Making a bootstrap see the offset charge of a Cooper-pair box with Josephson energy −0.5 cos φ + 0.5 sin 3φ + 0.25 cos 4φ

An island has H = 4(n − g)² + V in units of e²/2C, with V = −0.5 cos φ + 0.5 sin 3φ + 0.25 cos 4φ and offset charge g = 0.2. The phase has period 2π, and n = −i d/dφ counts Cooper pairs, with no cut-off. Bound the ground energy E₀.

Bounds, including those on the charging energy, ε and the shift, are rounded outwards (lower ones down, upper ones up). Gaps and percentages come from the printed numbers.

The charging energy is 4n² − 1.6n + 0.16. With u = exp(iφ), n − g has the same commutators as n, so squares alone can't prove more than the ground energy at g = 0. But charges are integers, which makes P = n(n − 1) nonnegative.

Subtracting
  0.7n(n − 1)
leaves the charging energy 3.3n² − 0.9n + 0.16, which is at least 0.0986 for all real n. Its offset can only raise the energy, so E₀ ≥ 0.0986 + min ε, where ε is the local energy of any exp F under 3.3n² + V. Take
  F = 0.15 cos φ − 0.02 sin 3φ
  ∂F = −0.15 sin φ − 0.06 cos 3φ
  ε = −0.043065 − 0.005 cos φ + 0.037125 cos 2φ + 0.0297 sin 2φ − 0.094 sin 3φ + 0.25 cos 4φ − 0.0297 sin 4φ − 0.00594 cos 6φ
A sum of squares proves ε ≥ −0.39, so E₀ ≥ −0.2914.

Level L imposes ⟨O†O⟩ ≥ 0 on products of up to L of V's exponentials, or up to L − 1 and one charge, and ⟨O†PO⟩ ≥ 0 on products of up to L − 1. The duals are checked exactly. The gap is the distance to the best upper bound, relative to the shift E₀(g) − E₀(0) ≈ 0.154.

L | free moments | lower bound without P | with P | gap | seconds
1 | 24 | −0.064 | 0.062 | 0.37 | 0.03
2 | 74 | −0.035020 | 0.119109 | 3.0×10⁻⁴ | 0.6
3 | 122 | −0.03501890 | 0.11915551 | 6.5×10⁻⁸ | 4

A trial state with |n| ≤ 30 gives E₀ ≤ 0.11915552. At g = 0, the last bound without P and a similar trial state put E₀(0) in [−0.03501890, −0.03501889], so the shift lies in [0.15417440, 0.15417442]. At level 2 the heaviest term with P is about 1.4 O†PO, with O ≈ 0.3 + i, rounded to tenths and without any smaller terms.

kept at level 2 (selected cases) | lower bound | part of the full gain
no P | −0.0351 | 0%
only ⟨P⟩ ≥ 0 | 0.1034 | 89.8%
everything | 0.1191 | 100%

The last optimum without P has ⟨n⟩ = g and ⟨n(n − 1)⟩ = −0.15, which no integer charge allows.

As the offset varies:

g | E₀, from level 2 and a trial state
0.1 | [0.003670, 0.003698]
0.3 | [0.308011, 0.308100]
0.4 | [0.55520, 0.55559]
0.5 | [0.7325, 0.7380]